Weighted cluster bounds for the attractive Hubbard model on the chain at n = 1/2

Spin-½ electrons move on an infinite one-dimensional lattice. The bonds are j–(j+1). Each site has two bonds.

  H = −Σ_bonds t T_ij + Σ_sites U d_i,

with T_ij = Σ_σ (c†_iσ c_jσ + h.c.), n_i = n_i↑ + n_i↓ and d_i = n_i↑ n_i↓. Here t = 1 and U = −2. There are n = 1/2 electrons per site, and e is the ground-state energy per site. How well do clusters of 2 to 8 sites, and stars, bound e from below?

Bounds are rounded outwards (lower ones down, upper ones up), and levels are rounded down unless marked “about”. Unless stated otherwise, gaps and percentages come from the printed numbers.

Single bonds. Sharing each site's terms equally among its bonds writes H as a sum of two-site operators h.
  1 per cell: h = −T_12 − (d_1 + d_2). Its covalent and even ionic singlets form [[0, −2], [−2, −1]]. With N = 0 to 4 electrons the lowest levels are 0, −1, −0.5 − 0.5√17 ≥ −2.5616, −2 and −2.
A bond holds N = 1 on average, and the cheapest mixture has N = 0 and 2, with weights 1/2 and 1/2, so e ≥ 1/2 × (0) + 1/2 × (−2.5616) = −1.2808.

Stars. Give each site its own terms, with μ = −1.5, and half of each of its bonds. Its neighbours then enter through a single orbital 2, with hopping ½√(Σt²).
  Σt² = 2 × 1², so h = −√0.5 T_12 − 2 d_1 + 1.5 n_1, with lowest levels 0, 0.75 − 0.25√17 ≥ −0.2808, −0.6486, 0.5 and 1 for N = 0 to 4.
So e ≥ −0.6486 − 1.5 × 0.5 = −1.3986.

Upper bounds come from trial states. Uncorrelated sites, filled at random so as to minimize just the on-site terms, have energy −0.5. A BCS state (on-site pair amplitudes up to 0.20) gives e ≤ −1.0445. Matrix-product states of bond dimension 16, 40 and 100 give e ≤ −1.0773, −1.0787 and −1.0788. A gap is the distance from a lower bound to −1.0788, relative to the energy −0.5 + 1.0788 = 0.5788 gained over the uncorrelated sites.

Anderson's clusters. Averaging a ground state over the lattice's symmetries keeps its energy and gives equivalent terms equal means. So if a cluster operator h has the same total coefficient, for each type of term, as one cell of H − μ Σ n_i, then e − 0.5μ = ⟨h⟩, which is at least the lowest level λ of h over all sectors of particle number and Sᶻ. Each bound has its own best μ, and a cluster's means refer to a mixture of the lowest states of h with the right density. The table gives the lower bound on e when each total is shared equally, and when the shares are optimized.
row | sites | bonds | largest sector | equal weights | optimized | gap | seconds
(a) | 0 1 2 | 2 | 9 | −1.2885 | −1.2072 | 22% | <0.1
(b) | 0 1 2 3 | 3 | 36 | −1.2752 | −1.1715 | 16% | <0.1
(c) | 0 1 2 3 4 | 4 | 100 | −1.1971 | −1.1226 | 7.6% | 0.1
(d) | 0 1 2 3 4 5 | 5 | 400 | −1.1739 | −1.1080 | 5.0% | 0.3
(e) | 0 1 2 3 4 5 6 | 6 | 1225 | −1.1668 | −1.1023 | 4.1% | 0.7
(f) | 0 1 2 3 4 5 6 7 | 7 | 4900 | −1.1648 | −1.0990 | 3.5% | 8
Optimized, (c) with 5 sites beats every equal-weight row.

Number the sites as listed, from 1. Row (a) has bonds 12 23. Its optimized weights, at μ = −2.41, round to
  h = −(T_12 + T_23)/2 − 0.59(d_1 + d_3)/2 − 1.41 d_2 + (n_1 + n_3)/2 + 1.41 n_2.
With 0, 1, 2, … electrons the lowest levels are about 0.000, 0.11, −0.003, 0.41, 0.66, 2.00, 2.82. The proved minimum gives e ≥ −0.0029 − 2.41 × 0.5 = −1.2079. A separate certificate, not shown, has less rounded coefficients, and its own minimum over all particle numbers gives −1.2072.

Row (c) has bonds 12 23 34 45. Its optimized weights, at μ = −1.98, round to
  h = −0.32(T_12 + T_45)/2 − 0.68(T_23 + T_34)/2 + 0.03(d_1 + d_5)/2 − 1.16(d_2 + d_4)/2 − 0.87 d_3 + 0.13(n_1 + n_5)/2 + 1.07(n_2 + n_4)/2 + 0.78 n_3.
The levels are about 0.00, −0.03, −0.134, −0.129, −0.129, −0.003, 0.10, 0.48, 0.71, 1.51, 1.96. The proved minimum gives e ≥ −0.1338 − 1.98 × 0.5 = −1.1238. A separate certificate with less rounded coefficients gives −1.1226.

Row (d) has bonds 12 23 34 45 56. Its optimized weights, at μ = −2.04, round to
  h = −0.2(T_12 + T_56)/2 − 0.49(T_23 + T_45)/2 − 0.31 T_34 + 0.01(d_1 + d_6)/2 − 0.71(d_2 + d_5)/2 − 1.3(d_3 + d_4)/2 + 0.1(n_1 + n_6)/2 + 0.72(n_2 + n_5)/2 + 1.22(n_3 + n_4)/2.
The levels are about 0.00, −0.01, −0.089, −0.083, −0.087, −0.03, 0.02, 0.21, 0.33, 0.72, 0.96, 1.66, 2.08. The proved minimum gives e ≥ −0.0890 − 2.04 × 0.5 = −1.1090. A separate certificate with less rounded coefficients gives −1.1080.

Row (e) has bonds 12 23 34 45 56 67. In its certificate, at μ = −2.06, h is the sum over rows of the coefficient times the average of the operators.
operators | equal share | mean at equal shares (uncertified) | optimized coefficient, rounded
T_ij, total −1:
  T_12, T_67 | 1/3 | 0.68 | −0.13
  T_23, T_56 | 1/3 | 1.18 | −0.35
  T_34, T_45 | 1/3 | 0.88 | −0.52
d_i, total −2:
  d_1, d_7 | 2/7 | 0.03 | −0.02
  d_2, d_6 | 2/7 | 0.18 | −0.45
  d_3, d_5 | 2/7 | 0.17 | −0.95
  d_4 | 1/7 | 0.10 | −0.58
n_i, total 2.06:
  n_1, n_7 | 2/7 | 0.19 | 0.08
  n_2, n_6 | 2/7 | 0.66 | 0.48
  n_3, n_5 | 2/7 | 0.66 | 0.94
  n_4 | 1/7 | 0.48 | 0.56
The levels are about 0.00, 0.00009, −0.072, −0.064, −0.073, −0.043, −0.02, 0.07, 0.14, 0.34, 0.47, 0.85, 1.10, 1.72, 2.12. The proved minimum gives e ≥ −0.0727 − 2.06 × 0.5 = −1.1027. A separate certificate with less rounded coefficients gives −1.1023. Equal weights let ⟨T_23⟩ exceed ⟨T_12⟩ by 0.50, and the optimum brings both to about 0.87.

Reweighting (e) gains 0.0645, or 73% of its gap at equal weights. By the unrounded bounds of separate runs, reweighting only n_i gives 57% of that gain, only d_i gives 36% and only T_ij gives 29%. Reweighting all but n_i gives 42%, all but d_i gives 61% and all but T_ij gives 73%.

The gap 0.0235 of (e) splits among the terms of H by the difference of their uncertified means:
term | coefficient per site | mean in the bound | in the best trial state | part of the gap
T_ij | −1 | 0.8657 | 0.8331 | 0.033
d_i | −2 | 0.1183 | 0.1229 | −0.009

Result: −1.0990 ≤ e ≤ −1.0788, a gap of 3.5%. The lower bound comes from row (f), by a separate certificate that is not shown. The best mean-field energy found, −1.0445, is too high by 0.0343 to 0.0545.